Ground-state bootstrap of an anharmonic well in a magnetic field

A spinless particle of unit mass and charge moves in ℝ², with ħ = 1, in a uniform field B = 3 across the plane. H = ½(p − A)² + V, with A = ½B(−y, x) and
  V = −2(x² + y²) − 0.1(x² + y²)² + x²y² + 0.1(x² + y²)³.
Bound the ground energy E₀ on both sides.

Bounds, including those on V and trial energies, are rounded outwards (lower ones down, upper ones up). Widths, growth factors and percentages come from the printed numbers, and keep two significant digits.

Expanded,
  H = 0.5p_x² + 0.5p_y² − 1.5xp_y + 1.5yp_x + 0.1x⁶ + 0.3x⁴y² + 0.3x²y⁴ + 0.1y⁶ − 0.1x⁴ + 0.8x²y² − 0.1y⁴ − 0.875x² − 0.875y².
Means are averaged over the symmetries (x, y) → (−x, −y); y → −y with complex conjugation; (x, y) → (y, −x). The equations of motion are
  i[H, x] = p_x + 1.5y
  i[H, y] = p_y − 1.5x
  i[H, p_x] = 1.5p_y − 0.6x⁵ − 1.2x³y² − 0.6xy⁴ + 0.4x³ − 1.6xy² + 1.75x
  i[H, p_y] = −1.5p_x − 0.6x⁴y − 1.2x²y³ − 0.6y⁵ − 1.6x²y + 0.4y³ + 1.75y
and stationarity gives
  O = xp_x: ⟨p_x²⟩ + 1.5⟨xp_y⟩ + 1.5⟨yp_x⟩ − 0.6⟨x⁶⟩ − 1.2⟨x⁴y²⟩ − 0.6⟨x²y⁴⟩ + 0.4⟨x⁴⟩ − 1.6⟨x²y²⟩ + 1.75⟨x²⟩ = 0
  O = yp_y: ⟨p_y²⟩ − 1.5⟨xp_y⟩ − 1.5⟨yp_x⟩ − 0.6⟨x⁴y²⟩ − 1.2⟨x²y⁴⟩ − 0.6⟨y⁶⟩ − 1.6⟨x²y²⟩ + 0.4⟨y⁴⟩ + 1.75⟨y²⟩ = 0
No operator lowers the ground energy, so ⟨O†[H, O]⟩ ≥ 0:
  O = x − iy: −⟨xp_y⟩ + ⟨yp_x⟩ + 1.5⟨x²⟩ + 1.5⟨y²⟩ + 1 ≥ 0
  O = p_x + ip_y: −1.5⟨p_x²⟩ − 1.5⟨p_y²⟩ + 0.6⟨x⁵p_y⟩ − 0.6⟨x⁴yp_x⟩ + 1.2⟨x³y²p_y⟩ − 1.2⟨x²y³p_x⟩ + 0.6⟨xy⁴p_y⟩ − 0.6⟨y⁵p_x⟩ − 0.4⟨x³p_y⟩ − 1.6⟨x²yp_x⟩ + 1.6⟨xy²p_y⟩ + 0.4⟨y³p_x⟩ − 1.75⟨xp_y⟩ + 1.75⟨yp_x⟩ + 1.8⟨x⁴⟩ + 3.6⟨x²y²⟩ + 1.8⟨y⁴⟩ + 0.2⟨x²⟩ + 0.2⟨y²⟩ − 1.75 ≥ 0
  O = p_x − ip_y: 1.5⟨p_x²⟩ + 1.5⟨p_y²⟩ − 0.6⟨x⁵p_y⟩ + 0.6⟨x⁴yp_x⟩ − 1.2⟨x³y²p_y⟩ + 1.2⟨x²y³p_x⟩ − 0.6⟨xy⁴p_y⟩ + 0.6⟨y⁵p_x⟩ + 0.4⟨x³p_y⟩ + 1.6⟨x²yp_x⟩ − 1.6⟨xy²p_y⟩ − 0.4⟨y³p_x⟩ + 1.75⟨xp_y⟩ − 1.75⟨yp_x⟩ + 1.8⟨x⁴⟩ + 3.6⟨x²y²⟩ + 1.8⟨y⁴⟩ + 0.2⟨x²⟩ + 0.2⟨y²⟩ − 1.75 ≥ 0
  O = p_x − ix: −⟨p_x²⟩ + 1.5⟨xp_y⟩ − 1.5⟨yp_x⟩ − 0.6⟨x⁶⟩ − 1.2⟨x⁴y²⟩ − 0.6⟨x²y⁴⟩ + 1.9⟨x⁴⟩ + 0.2⟨x²y²⟩ + 0.3⟨y⁴⟩ + 1.15⟨x²⟩ + 0.8⟨y²⟩ − 0.375 ≥ 0
  O = p_y − iy: −⟨p_y²⟩ + 1.5⟨xp_y⟩ − 1.5⟨yp_x⟩ − 0.6⟨x⁴y²⟩ − 1.2⟨x²y⁴⟩ − 0.6⟨y⁶⟩ + 0.3⟨x⁴⟩ + 0.2⟨x²y²⟩ + 1.9⟨y⁴⟩ + 0.8⟨x²⟩ + 1.15⟨y²⟩ − 0.375 ≥ 0
Products of x and p are Weyl-ordered.

The lowest Landau level and V ≥ −4.204, which a sum of squares proves, give E₀ ≥ −2.704. With mixed moments, H equals −3.9 + Σ v†Gv, where the positive pivots of G's Gaussian elimination show that it is a sum of squares:
  v = (y², x², 1), G = [0.442, 0.599, −1.5035; 0.599, 0.816, −2.03825; −1.5035, −2.03825, 5.337], pivots ≈ 0.44, 0.0042, 0.22
    v†Gv = 0.816x⁴ + 1.198x²y² + 0.442y⁴ − 4.0765x² − 3.007y² + 5.337
  v = (p_y, ip_x, iy³, ix²y, x³, iy, x), G = [0.5, −0.373, −0.106, −0.245, 0, −0.515, −0.75; −0.373, 0.5, 0, 0, −0.0655, 0.75, 0.922; −0.106, 0, 0.1, 0.15, 0.0235, −0.271, 0.029; −0.245, 0, 0.15, 0.3, 0.0545, −0.199, 0.066; 0, −0.0655, 0.0235, 0.0545, 0.1, −0.108, −0.458; −0.515, 0.75, −0.271, −0.199, −0.108, 2.45, 1.37; −0.75, 0.922, 0.029, 0.066, −0.458, 1.37, 3.25], pivots ≈ 0.50, 0.22, 0.049, 0.0074, 0.081, 0.014, 0.0055
    v†Gv = 0.5p_x² + 0.5p_y² − 1.5xp_y + 1.5yp_x + 0.1x⁶ + 0.3x⁴y² + 0.3x²y⁴ + 0.1y⁶ − 0.916x⁴ − 0.398x²y² − 0.542y⁴ + 3.2015x² + 2.132y² − 1.437
So E₀ ≥ −3.9.

By themselves, squares O†O with O above weight 3 add nothing, since their leading terms can't cancel. They count in the rows that impose both ⟨O†O⟩ ≥ 0 and ⟨O†[H, O]⟩ ≥ 0. The weights are 1 for x and y and 3 for each momentum. The table has the least and greatest ⟨H⟩ that the constraints allow, for all O up to a weight, from exactly checked semidefinite duals. The width between them is relative to E₀ − min V ≈ 3.18.

constraints | free moments | lower | upper | width | seconds
squares only | 9 | −2.16 | none | — | 0.04
both, weight 3 | 11 | −2.16 | 0.32 | 0.78 | 0.1
both, weight 4 | 18 | −1.30 | 0.17 | 0.46 | 0.2
both, weight 5 | 28 | −1.114 | −0.43 | 0.22 | 0.4
both, weight 6 | 37 | −1.052 | −0.64 | 0.13 | 1
both, weight 7 | 52 | −1.047 | −0.933 | 0.036 | 3
both, weight 8 | 67 | −1.040 | −0.969 | 0.022 | 8
both, weight 9 | 86 | −1.0295 | −1.0142 | 0.0048 | 28
both, weight 10 | 106 | −1.02168 | −1.0170 | 0.0015 | 83

A trial state with 46 oscillator states a mode gives E₀ ≤ −1.02089. With constraints left out at weight 8, each bound's distance from the opposite end of the best interval, [−1.02168, −1.02089], grows by the factor in brackets:

restriction | lower | upper
momenta appear in no product | −1.23 (×11) | −0.003 (×19)
no product of two momenta | −1.048 (×1.4) | −0.81 (×4.0)
no O above weight 3 mixes variables | −1.19 (×8.8) | −0.11 (×17)
⟨O†[H, O]⟩ ≥ 0 only to weight 7, stationarity kept | −1.044 (×1.2) | −0.963 (×1.1)
⟨O†O⟩ only to weight 7 | −1.046 (×1.3) | −0.951 (×1.3)

With ⟨H⟩ at most the trial state's energy, the constraints bound other means, beside uncertified values.

mean of | certified at weight 8 | an optimum with squares only
L = xp_y − yp_x | [2.35, 3.16] | 3.41
x² + y² | [2.13, 2.38] | 2.75
(x² + y²)² | [5.5, 6.6] | 7.56

The trial states (x + iy)ᵐ exp(−(x² + y²)/4v) have energies
  m = 0: 0.25/v − 1.75v + 0.2v² + 4.8v³ ≤ 0.246 at v = 0.44
  m = 1: 0.5/v − 1.5 − 3.5v + 0.6v² + 19.2v³ ≤ −0.399 at v = 0.35
  m = 2: 0.75/v − 3 − 5.25v + 1.2v² + 48v³ ≤ −0.671 at v = 0.3
  m = 3: 1/v − 4.5 − 7v + 2v² + 96v³ ≤ −0.651 at v = 0.26
At B = 0, weight 8 and a trial state put the ground energy in [−1.706308, −1.706307], so the diamagnetic shift is in [0.684627, 0.685418]. Keeping the zero-field state adds B²⟨x² + y²⟩/8 ≈ 2.27, which is 230% above the shift's upper bound. In other fields, at weight 8:

B | E₀ | ⟨xp_y − yp_x⟩
1.5 | [−1.472, −1.404] | [0.98, 1.32]
4.5 | [−0.527, −0.448] | [4.22, 4.94]
6 | [0.044, 0.115] | [6.24, 6.80]